Where Temple's bound loses for ¹A₁, ³A₁ and ³E in LiH₄⁵⁺ (centred tetrahedron, R = 2.5 bohr)

Two electrons move in the continuum around fixed nuclei: Li, H(2), H(3) and H(4) form a regular tetrahedron, at a distance R from H(1) at its centre, where R = 2.5. In atomic units Ĥ = h₁ + h₂ + 1/r₁₂, with h = −∇²/2 − 1/r_H(1) − 3/r_Li − 1/r_H(2) − 1/r_H(3) − 1/r_H(4). Energies omit the nuclear repulsion, 3·1/2.5 + 3/2.5 + 3·1/4.0825 + 3·3/4.0825 ≈ 5.339. The point group is C3v, with H(1) at (0, 0, 0.71), Li at (0, 0, −1.79) and H(2) at (2.36, 0, 1.55) and the others placed by symmetry. In each of the sectors ¹A₁ (totally symmetric), ³A₁ and ³E (transforming like x), the levels are E₀ ≤ E₁ ≤ …, with each multiplet counted once. How is a trial function's residual spread over kinetic energy, and what does weighting it gain?

Bounds are rounded outwards (lower ones and ρ down, upper ones up), and gaps and percentages come from the printed numbers. Gaps, w and w·m are rounded up, and shares of ‖r‖² down.

Certified lower bounds on the levels of h include −5.650 (1a₁), −2.906 (2a₁), −2.310 (1e), −2.230 (3a₁), −2.078 (2e), −2.051 (4a₁) and −1.661 (3e). Their sums bound the levels of Ĥ, as the repulsion is positive. Bazley's projection, 1/r₁₂ ≥ (Q r₁₂ Q)⁻¹ with Q spanned by the pairs of 36 orbitals, restores part of it:

sector | some low configurations without repulsion | Bazley's E₀ ≥ | Bazley's E₁ ≥
¹A₁ | (1a₁)² −11.300, 1a₁ 2a₁ −8.556, 1a₁ 3a₁ −7.880 | −9.732 | −8.106
³A₁ | 1a₁ 2a₁ −8.556, 1a₁ 3a₁ −7.880, 1a₁ 4a₁ −7.701 | −8.122 | −7.450
³E | 1a₁ 1e −7.960, 1a₁ 2e −7.728, 1a₁ 3e −7.311 | −7.560 | −7.240

For a normalized ψ of K symmetrized correlated Gaussians, λ = ⟨Ĥ⟩ is an upper bound and r = (Ĥ − λ)ψ is the residual. If λ < ρ ≤ E₁, then (Ĥ − E₀)(Ĥ − ρ) ≥ 0, which gives Temple's E₀ ≥ λ − ‖r‖²/(ρ − λ). Even with half its kinetic energy, h is certified to stay above −12.8. So with T the electrons' kinetic energy and any s > 0, Ĥ + c ≥ (T + s)/2 for c = 25.6 + s/2. Dividing the product by Ĥ + c discounts the residual's short wavelengths, and gives the weighted bound E₀ ≥ λ − μ(ρ + c)/(ρ − λ) for a certified μ ≥ 2⟨r|(T + s)⁻¹|r⟩. Both norms are rounded up far enough to cover the rounding of λ.

Both norms come from m(t) = ⟨r|exp(−tT)|r⟩, in which kinetic energies above about 1/t are damped: ‖r‖² = m(0), and μ must be at least 2∫exp(−st)m(t)dt over t > 0. That integrand is convex, so trapezoids overestimate it, and any μ ≥ Σ w·m will do. The weight w is exp(−st) times the lengths of the intervals beside t, with 2/s for the unbounded one. Each sector's first table has m for several bases, and that sum for the largest, all rounded up. Its second compares some smaller bases' gaps with their error, estimated by the height δ of their λ above the best one.

¹A₁ has ρ = −8.106, s = 5 and c = 28.1:

t | m, K = 8 | m, K = 32 | m, K = 128 | w | w·m
0 | 12.3 | 2.15 | 0.343 | 2.00×10⁻⁷ | 6.86×10⁻⁸
2×10⁻⁷ | not computed | not computed | 0.0584 | 1.00×10⁻⁶ | 5.84×10⁻⁸
1×10⁻⁶ | not computed | not computed | 0.0151 | 4.80×10⁻⁶ | 7.25×10⁻⁸
5×10⁻⁶ | not computed | 0.547 | 0.00329 | 1.90×10⁻⁵ | 6.26×10⁻⁸
2×10⁻⁵ | not computed | 0.203 | 0.000901 | 9.50×10⁻⁵ | 8.56×10⁻⁸
0.0001 | 4.48 | 0.0657 | 0.000290 | 0.000480 | 1.40×10⁻⁷
0.0005 | 1.30 | 0.0158 | 9.82×10⁻⁵ | 0.00190 | 1.87×10⁻⁷
0.002 | 0.396 | 0.00412 | 3.31×10⁻⁵ | 0.00941 | 3.12×10⁻⁷
0.01 | 0.0844 | 0.000994 | 7.35×10⁻⁶ | 0.0457 | 3.36×10⁻⁷
0.05 | 0.0129 | 0.000203 | 9.60×10⁻⁷ | 0.148 | 1.43×10⁻⁷
0.2 | 0.00268 | 3.69×10⁻⁵ | 1.38×10⁻⁷ | 0.203 | 2.81×10⁻⁸

The sum is at most 1.50×10⁻⁶. With μ = 1.50×10⁻⁶ and λ = −9.5601219 the gap is 1.50×10⁻⁶·19.994/1.4541219 ≤ 0.0000207, against Temple's 0.343/1.4541219 ≤ 0.236. So E₀ ∈ [−9.5601426, −9.5601219].

K | λ | δ | ‖r‖² | μ | Temple gap/δ | weighted gap/δ
1 | −8.784 | 0.776 | 40.2 | 1.35 | 76 | 51
2 | −9.365 | 0.195 | 35.8 | 0.396 | 146 | 32
4 | −9.513 | 0.0471 | 23.0 | 0.107 | 347 | 32
16 | −9.5591 | 0.00102 | 5.72 | 0.00233 | 3859 | 31

³A₁ has ρ = −7.45, s = 10 and c = 30.6:

t | m, K = 8 | m, K = 32 | m, K = 128 | w | w·m
0 | 11.3 | 2.72 | 0.465 | 5.00×10⁻⁶ | 2.33×10⁻⁶
5×10⁻⁶ | not computed | not computed | 0.0282 | 2.00×10⁻⁵ | 5.64×10⁻⁷
2×10⁻⁵ | not computed | 0.735 | 0.0124 | 9.50×10⁻⁵ | 1.18×10⁻⁶
0.0001 | 5.90 | 0.297 | 0.00363 | 0.000480 | 1.75×10⁻⁶
0.0005 | 2.44 | 0.130 | 0.00102 | 0.00190 | 1.94×10⁻⁶
0.002 | 0.660 | 0.0418 | 0.000326 | 0.00932 | 3.04×10⁻⁶
0.01 | 0.189 | 0.00946 | 7.56×10⁻⁵ | 0.0435 | 3.29×10⁻⁶
0.05 | 0.0454 | 0.00175 | 1.50×10⁻⁵ | 0.116 | 1.74×10⁻⁶
0.2 | 0.0107 | 0.000343 | 2.33×10⁻⁶ | 0.0474 | 1.11×10⁻⁷

The sum is at most 1.60×10⁻⁵. With μ = 1.60×10⁻⁵ and λ = −8.104474 the gap is 1.60×10⁻⁵·23.15/0.654474 ≤ 0.000566, against Temple's 0.465/0.654474 ≤ 0.711. So E₀ ∈ [−8.105040, −8.104474].

K | λ | δ | ‖r‖² | μ | Temple gap/δ | weighted gap/δ
2 | −7.899 | 0.205 | 23.8 | 0.288 | 259 | 72
4 | −8.040 | 0.0645 | 16.9 | 0.0855 | 444 | 52
8 | −8.082 | 0.0225 | 11.3 | 0.0288 | 795 | 47

³E has ρ = −7.24, s = 10 and c = 30.6:

t | m, K = 8 | m, K = 32 | m, K = 128 | w | w·m
0 | 7.41 | 2.71 | 0.576 | 5.00×10⁻⁶ | 2.88×10⁻⁶
5×10⁻⁶ | not computed | not computed | 0.0388 | 2.00×10⁻⁵ | 7.76×10⁻⁷
2×10⁻⁵ | not computed | 0.704 | 0.0145 | 9.50×10⁻⁵ | 1.38×10⁻⁶
0.0001 | 2.65 | 0.222 | 0.00483 | 0.000480 | 2.32×10⁻⁶
0.0005 | 0.913 | 0.0767 | 0.00179 | 0.00190 | 3.41×10⁻⁶
0.002 | 0.443 | 0.0268 | 0.000650 | 0.00932 | 6.06×10⁻⁶
0.01 | 0.154 | 0.00785 | 0.000182 | 0.0435 | 7.92×10⁻⁶
0.05 | 0.0345 | 0.00187 | 3.92×10⁻⁵ | 0.116 | 4.55×10⁻⁶
0.2 | 0.0111 | 0.000374 | 7.61×10⁻⁶ | 0.0474 | 3.61×10⁻⁷

The sum is at most 2.97×10⁻⁵. With μ = 2.97×10⁻⁵ and λ = −7.54148 the gap is 2.97×10⁻⁵·23.36/0.30148 ≤ 0.00231, against Temple's 0.576/0.30148 ≤ 1.92. So E₀ ∈ [−7.54379, −7.54148].

K | λ | δ | ‖r‖² | μ | Temple gap/δ | weighted gap/δ
2 | −7.335 | 0.206 | 23.5 | 0.279 | 1201 | 333
4 | −7.475 | 0.0665 | 16.7 | 0.0844 | 1069 | 126
8 | −7.517 | 0.0245 | 7.41 | 0.0191 | 1092 | 66

At most 2.72 m(t) of ‖r‖² can lie at kinetic energies T < 1/t, so the rest lies higher. That share is shown for the largest basis, using a lower bound on its ‖r‖². The table also gives the factors by which the error and the two norms fall as K grows, and the enclosure's width relative to the ionization energy (the ion's ground energy, from a separate trial function, less this level's upper bound: −5.638 + 9.560 = 3.922 for ¹A₁, −5.638 + 8.104 = 2.466 for ³A₁, −5.638 + 7.541 = 1.903 for ³E).

sector | share of ‖r‖² | K | δ falls by | μ by | ‖r‖² by | width | seconds for the largest basis
¹A₁ | 1 − 2.72·0.0151/0.342 ≥ 87% at T > 1000000 | 2 → 16 | 191 | 170 | 6.3 | 0.00053% | 97
³A₁ | 1 − 2.72·0.0282/0.464 ≥ 83% at T > 200000 | 2 → 8 | 9.1 | 10 | 2.1 | 0.023% | 83
³E | 1 − 2.72·0.0388/0.575 ≥ 81% at T > 200000 | 2 → 8 | 8.4 | 15 | 3.2 | 0.12% | 85